Three protons and five neutrons in the 0g9/2 shell with pairing and a quadrupole force: bounds on the lowest I = 0, T = 1 level

Three protons and five neutrons occupy one j = 9/2 orbit, a finite basis of 20 states, as in the simplest model of ⁸⁸Tc on a ⁸⁰Zr core. In MeV,
H = −1.5 n₀ − 0.88 n₁ − 0.65 n₂ − 0.35 n₃ − 0.02 n₄ + 0.29 n₅ + 0.48 n₆ + 0.48 n₇ + 0.18 n₈ − 0.55 n₉,
where n_J counts the pairs of angular momentum J = 0, …, 9 (isospin 1 for even J, 0 for odd). The pair energies are those of a quadrupole–quadrupole attraction, rounded, with a further 0.5 MeV of attraction for J = 0. Bound E, the lowest of the eight levels with total spin I = 0 and isospin T = 1.

Bounds are rounded outwards (lower ones down, upper ones up), and the certificate's collected terms down. Gaps and percentages come from the printed numbers.

⟨H⟩ depends only on the mean n_J ≥ 0, so minimizing it under any conditions that every state obeys bounds E from below. There are 8·7/2 = 28 pairs, so E ≥ 28·(−1.5) = −42. Written as a sum over pairs, T² fixes Y = n₀ + n₂ + n₄ + n₆ + n₈ at T(T + 1)/2 + 3·8·6/8 = 19. Likewise I² fixes X = 2 n₁ + 6 n₂ + 12 n₃ + 20 n₄ + 30 n₅ + 42 n₆ + 56 n₇ + 72 n₈ + 90 n₉ at I(I + 1) + 8·6·j(j + 1) = 1188. These sum rules give −24.63, at n₀ = 55/4, n₈ = 21/4 and n₉ = 9.

The square of the rank-k multipole operator (k = 2, …, 9) can't be negative. Recoupled into pairs, it is G_k = 8 + 2 Σ R_k(J) n_J ≥ 0, with R_k(J) = −10(−1)^J{9/2 9/2 J; 9/2 9/2 k} (a 6j symbol). The isovector one (k ≥ 1) is G′_k = 24 + 2 (Σ_(J even) − 3 Σ_(J odd)) R_k(J) n_J ≥ 0. The SO(5) quasi-spin Casimir gives n₀ = [(8 − v)(18 − v)/4 + t(t + 1) − 2]/10 at seniority v and reduced isospin t. State counting allows (v, t) = (4, 2), (6, 1) and (8, 1), with n₀ = 9/5, 3/5 and 0, so n₀ ≤ 9/5.

Of these 18 inequalities the minimum violates ten. Each step imposes the violated one that raises the bound most. Only the closest runners-up are named, and bounds come from the unrounded minima.
1. Imposing n₀ ≤ 9/5 gives E ≥ −15.38, at n₀ = 9/5, n₂ = 717/55, n₈ = 229/55 and n₉ = 9. In its place, G₉ (which was −20) would give −16.40, G₃ (which was −19) would give −16.87 and G₅ (which was −21) would give −18.48.
2. G₉ = 8 − (92378 n₀ − 75582 n₁ + 50388 n₂ − 27132 n₃ + 11628 n₄ − 3876 n₅ + 969 n₆ − 171 n₇ + 19 n₈ − n₉)/46189 is −9.82 there. Imposing G₉ ≥ 0 gives E ≥ −12.91, at n₀ = 9/5, n₁ ≈ 3.18, n₂ ≈ 8.80, n₈ ≈ 8.40 and n₉ ≈ 5.82. In its place, G′₁ (which was −43) would give −13.04, G′₃ (which was −8.6) would give −14.25 and G₃ (which was −3.5) would give −14.37.
3. G₃ = 8 − (6006 n₀ + 4550 n₁ + 2093 n₂ − 555 n₃ − 2429 n₄ − 2709 n₅ − 1120 n₆ + 1568 n₇ + 2940 n₈ − 1764 n₉)/3003 is −11.4 there. Imposing G₃ ≥ 0 gives E ≥ −11.24, at n₀ = 9/5, n₁ = 23/11, n₂ ≈ 5.891, n₄ ≈ 5.530, n₈ ≈ 5.778 and n₉ = 76/11. In its place, G′₉ (which was −4.8) would give −11.79.
4. G′₁ = 24 − (198 n₀ − 570 n₁ + 174 n₂ − 450 n₃ + 118 n₄ − 234 n₅ + 30 n₆ + 78 n₇ − 90 n₈ + 486 n₉)/99 is −13.2 there. Imposing G′₁ ≥ 0 gives E ≥ −9.86, at n₀ = 9/5, n₁ ≈ 3.02, n₂ ≈ 3.50, n₄ ≈ 7.00, n₈ ≈ 6.70 and n₉ ≈ 5.98. In its place, G′₂ (which was −0.29) would give −11.18.
5. G′₂ = 24 + (66 n₀ − 174 n₁ + 43 n₂ − 69 n₃ + n₄ + 57 n₅ − 32 n₆ + 96 n₇ − 12 n₈ − 108 n₉)/33 is −5.6 there. Imposing G′₂ ≥ 0 gives E ≥ −9.76, at n₀ = 9/5, n₁ ≈ 1.726, n₂ ≈ 4.572, n₃ ≈ 1.456, n₄ = 513/91, n₈ ≈ 6.991 and n₉ ≈ 5.817.
Now all 18 hold, and G₉ is no longer tight. For a certificate, subtract the conditions with rounded multipliers, collect terms, and give all 28 pairs the lowest coefficient:
H ≥ H − 0.38508 (9/5 − n₀) − 0.30055 G₃ − 0.11235 G′₁ − 0.018071 G′₂ − 0.67051 (Y − 19) − 0.009777 (X − 1188)
≥ 18.1271 − 0.9958 n₀ − 0.9958 n₁ − 0.9958 n₂ − 0.9958 n₃ − 0.9958 n₄ − 0.5713 n₅ − 0.6617 n₆ + 0.1253 n₇ − 0.9958 n₈ − 0.9958 n₉
≥ 18.1271 − 28·0.9958 ≥ −9.76.
Leaving out one group at a time, the linear program falls to −12.23 without the odd-rank G_k, to −11.24 without the G′_k and to −10.26 without seniority, and can spare the even-rank G_k.

Trial states in this sector bound E from above. One of greatest G₂, with n_J ≈ 0.76, 0.58, 3.54, 1.77, 4.16, 1.80, 4.25, 1.79, 6.29, 3.06, gives E ≤ −1.78. The best I = 0, T = 1 vector in 1,810 determinants (1 s), with n_J ≈ 1.00, 0.55, 3.16, 1.67, 4.36, 1.73, 4.62, 1.82, 5.87, 3.23, gives E ≤ −1.84. The best vector's excess of 7.92 MeV over −9.76 comes from the certificate's terms (multiplier times value in the unrounded state), led by 1.1211·1.82 for n₇ (26%), 0.30055·5.29 for G₃ (20%), 0.3341·4.62 for n₆ (19%), 0.11235·12.7 for G′₁ (18%) and 0.4245·1.73 for n₅ (9%).

For O of the form a†a†a† (T1) or a†a†a (T2), the three-body terms of O†O + OO† ≥ 0 cancel, which leaves 49 matrix conditions on the n_J, of size ≤ 10. Step 5 violates 27, above all T2 at rank 5/2 and isospin 1/2. That one implies 11 n₀ − 40 n₁ + 27 n₂ − 3 n₃ + 18 n₄ + 25 n₅ + 17 n₆ + 114 n₇ − 22 n₈ − 28 n₉ ≥ 0, where step 5 has −145, and this cut alone gives −8.73. With all 49, a minimum (uncertified) has n_J ≈ 1.80, 1.06, 4.03, 1.61, 4.82, 0.75, 1.85, 0.70, 6.50, 4.87.
conditions | E ≥ | gap | time
sum rules | −24.63 | 802% | <1 ms
linear program | −9.76 | 279% | 3 ms
+ T1 | −8.37 | 230% | 30 ms
+ T2 | −6.98 | 181% | 80 ms
Gaps to the upper bound are shares of the 2.84 MeV of binding below 1.00, the mean energy of all T = 1 states. So −6.98 ≤ E ≤ −1.84 MeV, with the lower bound from the T2 row, whose own certificate isn't printed.

Adding ⟨H⟩ ≤ −1.84 and extremizing each n_J encloses its mean in the true lowest state.
J | linear program | + T1, T2
0 | 0.00 to 1.80 | 0.00 to 1.80
1 | 0.00 to 3.80 | 0.00 to 2.80
2 | 0.00 to 9.01 | 0.43 to 6.56
3 | 0.00 to 6.84 | 0.00 to 4.06
4 | 0.00 to 12.03 | 1.24 to 9.26
5 | 0.00 to 5.94 | 0.00 to 4.08
6 | 0.00 to 12.38 | 1.06 to 9.31
7 | 0.00 to 6.45 | 0.00 to 4.00
8 | 1.38 to 10.59 | 3.14 to 8.55
9 | 1.12 to 5.84 | 1.85 to 4.92